Is the CCSD density matrix that of any state? Singlet p-benzyne (C₆H₄) with C2–H1 at 1.6 Å, (8e, 8o)

The model geometry, chosen for the singlet, is planar D2h, with these bond lengths in Å: C1–C2, C1–C6, C3–C4, C4–C5 1.34; C2–C3, C5–C6 1.45; C2–H1, C3–H2, C5–H3, C6–H4 1.08. Angles: C6–C1–C2 124°, H1–C2–C1 126°. From there C2–H1 is set to 1.6 Å, the pieces moving rigidly. H is the Coulomb Hamiltonian of 8 electrons in the 8 natural orbitals of a ¹A′ CASSCF/6-31G solution, with 16 inner orbitals (14 a′, 2 a″) kept full. This finite model is defined by its integrals in double precision, and its lower bounds say nothing about the continuum.

Orbitals (Cs labels; main atomic weights):
1 (a′): σ(C2–C3, C3–H2); C3 2p 26%, C3 2s 26%, H2 1s 21%
2 (a′): σ(C2–C3, C3–H2); C3 2p 50%, H2 1s 20%
3 (a″): π(C2–C3); C2 2p 44%, C3 2p 41%
4 (a′): σ(C2–H1); H1 1s 46%, C2 2p 39%
5 (a′): σ*(C2–H1); H1 1s 54%, C2 2p 29%
6 (a″): π*(C2–C3); C2 2p 42%, C3 2p 39%
7 (a′): σ*(C2–C3, C3–H2); C3 2s 32%, H2 1s 27%, C2 2p 15%
8 (a′): σ*(C2–C3, C3–H2); C3 2p 42%, H2 1s 29%

The determinant Φ with occupations |22220000⟩ lies at −229.0994 hartree. E is H's lowest singlet eigenvalue, in millihartree (mEh) from there, and −E will be called the correlation energy. Which positivity conditions do the CCSD moments break, and does that take the CCSD energy below E?

Energy bounds are rounded outwards (lower ones down, upper ones up), and the Hartree–Fock, MP2, CCSD and CCSD(T) energies towards E. The bounds' gaps, and the percentages that follow, come from the printed numbers.

⟨H⟩ is linear in the one- and two-electron density matrices (the moments), so its minimum under conditions that every state obeys is a lower bound, here certified in interval arithmetic. The minimizing moments are called the optimum. With annihilators a, occupations n = a†a and their total N, ⟨B†B⟩ ≥ 0 for any linear combination B of monomials aa (D), a†a† (Q) or a†a (G). For aaa (T1) or a†aa (T2), the three-electron terms cancel in ⟨B†B + BB†⟩ ≥ 0. The moments are spin-invariant, and obey the sum rules ⟨X(N − 8)⟩ = ⟨XS_z⟩ = 0 for X = 1 or a†a.

Full CI (924 ¹A′ functions) gives a state Ψ with the leading weights |22220000⟩ 0.918, |22202000⟩ 0.036, |22020200⟩ 0.016, |11220011⟩ 0.0044, |21120101⟩ 0.0038, |22111100⟩ 0.0037. Ψ proves E ≤ −101.967 and is numerically exact, so a lower bound's gap to that is its own slack. MP2, CCSD (iterated from the CISD amplitudes) and CCSD(T) are floating-point values for the same H, on the restricted Hartree–Fock solution that Φ relaxes to. Its HOMO–LUMO gap is 0.62 hartree. In mEh from Φ, it lies at −0.051, MP2 at −74.205, CCSD at −101.462 and CCSD(T) at −101.722.

The CCSD moments are symmetrized matrix elements between its left (Λ) and right states. They obey the sum rules and give its energy, but since the two states differ, squares need not be positive. Like the optima, they are uncertified. In this selection, n with no arrow counts both spins, and S is an orbital's spin.
rounded mean of | Ψ | CCSD | DQG+T1+T2 | DQG
n₁ | 1.982 | 1.983 | 1.982 | 1.979
n₂ | 1.979 | 1.980 | 1.979 | 1.978
n₃ | 1.952 | 1.952 | 1.951 | 1.941
n₄ | 1.918 | 1.919 | 1.917 | 1.914
n₅ | 0.083 | 0.082 | 0.083 | 0.088
n₆ | 0.049 | 0.048 | 0.049 | 0.059
n₇ | 0.020 | 0.020 | 0.020 | 0.023
n₈ | 0.017 | 0.017 | 0.018 | 0.020
a†₅↑a†₅↓a₄↓a₄↑ | −0.190 | −0.190 | −0.190 | −0.197
a†₆↑a†₆↓a₃↓a₃↑ | −0.127 | −0.127 | −0.128 | −0.134
a†₇↑a†₇↓a₁↓a₁↑ | −0.052 | −0.052 | −0.052 | −0.063
S₃·S₆ | −0.006 | −0.006 | −0.006 | −0.006

An eigenvalue is the least value of a condition's mean square over B with coefficients of norm 1. For the CCSD moments:
condition | eigenvalue | its operator B
D | −0.00014 | 0.82 a₆↓a₆↑ − 0.53 a₅↓a₅↑ + 0.10 a₃↓a₃↑ − 0.10 a₄↓a₄↑ + …
Q | −0.00015 | 0.76 a†₃↑a†₃↓ − 0.58 a†₄↑a†₄↓ + 0.14 a†₁↑a†₄↓ − 0.14 a†₁↓a†₄↑ − 0.11 a†₅↑a†₅↓ + …
G | −0.00021 | 0.74 a†₃↑a₆↓ + 0.63 a†₄↑a₅↓ − 0.11 a†₂↑a₇↓ − 0.10 a†₅↑a₄↓ + …
T1 | above −10⁻⁵ | –
T2 | −0.00016 | 0.56 n₅↓a₅↑ − 0.32 n₄↓a₅↑ − 0.32 n₄↑a₅↑ + 0.24 a†₅↓a₄↓a₄↑ + 0.18 n₆↓a₅↑ + …

CCSD violates D, for example on orbitals 3 [π(C2–C3)], 6 [π*(C2–C3)] and 7 [σ*(C2–C3, C3–H2)]. Take B₁ = a₃↓a₃↑, B₂ = a₆↓a₆↑ and B₃ = a₇↓a₇↑.
rounded mean of | Ψ | CCSD
B₁†B₁ = n₃↑n₃↓ | 0.968678 | 0.968991
B₂†B₂ = n₆↑n₆↓ | 0.017167 | 0.016788
B₃†B₃ = n₇↑n₇↓ | 0.004342 | 0.004217
B₁†B₂ = a†₃↑a†₃↓a₆↓a₆↑ | −0.127248 | −0.126754
B₁†B₃ = a†₃↑a†₃↓a₇↓a₇↑ | −0.010773 | −0.010716
B₂†B₃ = a†₆↑a†₆↓a₇↓a₇↑ | 0.002332 | 0.002336
For B = 4B₁ + 31B₂ − 7B₃, the last column gives ⟨B†B⟩ = 16×0.968991 + 961×0.016788 + 49×0.004217 − 248×0.126754 + 56×0.010716 − 434×0.002336 = −0.004963, against 0.242789 in Ψ.

CCSD violates Q, for example on orbitals 3 [π(C2–C3)], 4 [σ(C2–H1)], 5 [σ*(C2–H1)] and 6 [π*(C2–C3)]. Take B₁ = a†₅↑a†₆↓, B₂ = a†₅↓a†₆↑ and B₃ = a†₃↑a†₄↓.
rounded mean of | Ψ | CCSD
B₁†B₁ = (1−n₅↑)(1−n₆↓) = 1 − n₅↑ − n₆↓ + n₅↑n₆↓ | 0.937469 | 0.937266
B₂†B₂ = (1−n₅↓)(1−n₆↑) = 1 − n₅↓ − n₆↑ + n₅↓n₆↑ | 0.937469 | 0.937266
B₃†B₃ = (1−n₃↑)(1−n₄↓) = 1 − n₃↑ − n₄↓ + n₃↑n₄↓ | 0.002923 | 0.001976
B₁†B₂ = a₆↓a₅↑a†₅↓a†₆↑ = a†₅↓a†₆↑a₆↓a₅↑ | −0.002067 | −0.002141
B₁†B₃ = a₆↓a₅↑a†₃↑a†₄↓ = a†₃↑a†₄↓a₆↓a₅↑ | 0.028149 | 0.028741
B₂†B₃ = a₆↑a₅↓a†₃↑a†₄↓ = a†₃↑a†₄↓a₆↑a₅↓ | −0.032743 | −0.032326
For B = 4B₁ − 5B₂ − 137B₃, the last column gives ⟨B†B⟩ = 16×0.937266 + 25×0.937266 + 18769×0.001976 + 40×0.002141 − 1096×0.028741 − 1370×0.032326 = −0.185666, against 17.671482 in Ψ.

The lower bounds L are:
conditions | L | gap over −E | seconds
DQ | −732.851 | 619% | 0.2
DQG | −111.417 | 9.3% | 0.4
DQG+T1 | −104.430 | 2.4% | 0.8
DQG+T1+T2 | −102.280 | 0.31% | 6.7
Each comes with an identity ⟨H⟩ − L = a sum of squares, which holds for any moments that obey the sum rules. Split by condition, the certificates found give, in mEh:
certificate | moments | D | Q | G | T1 | T2 | rounding | ⟨H⟩ − L
DQ | Ψ | 366.109 | 264.773 | – | – | – | 0.002 | 630.884
DQ | CCSD | 366.619 | 264.770 | – | – | – | 0.000 | 631.389
DQG | Ψ | 0.879 | 1.030 | 7.540 | – | – | 0.001 | 9.450
DQG | CCSD | 0.849 | 1.009 | 8.097 | – | – | 0.000 | 9.955
DQG+T1 | Ψ | 0.104 | 0.064 | 1.124 | 1.170 | – | 0.001 | 2.463
DQG+T1 | CCSD | 0.023 | 0.008 | 1.750 | 1.185 | – | 0.002 | 2.968
DQG+T1+T2 | Ψ | 0.003 | 0.006 | 0.154 | 0.002 | 0.147 | 0.001 | 0.313
DQG+T1+T2 | CCSD | 0.002 | 0.000 | 0.445 | 0.002 | 0.368 | 0.001 | 0.818

CCSD is at least 0.505 mEh above E (about 0.50% of −E), although no state has its moments. CCSD(T) is at least 0.245 mEh above E (about 0.24% of −E). MP2 is at least 27.762 mEh above E (about 27% of −E).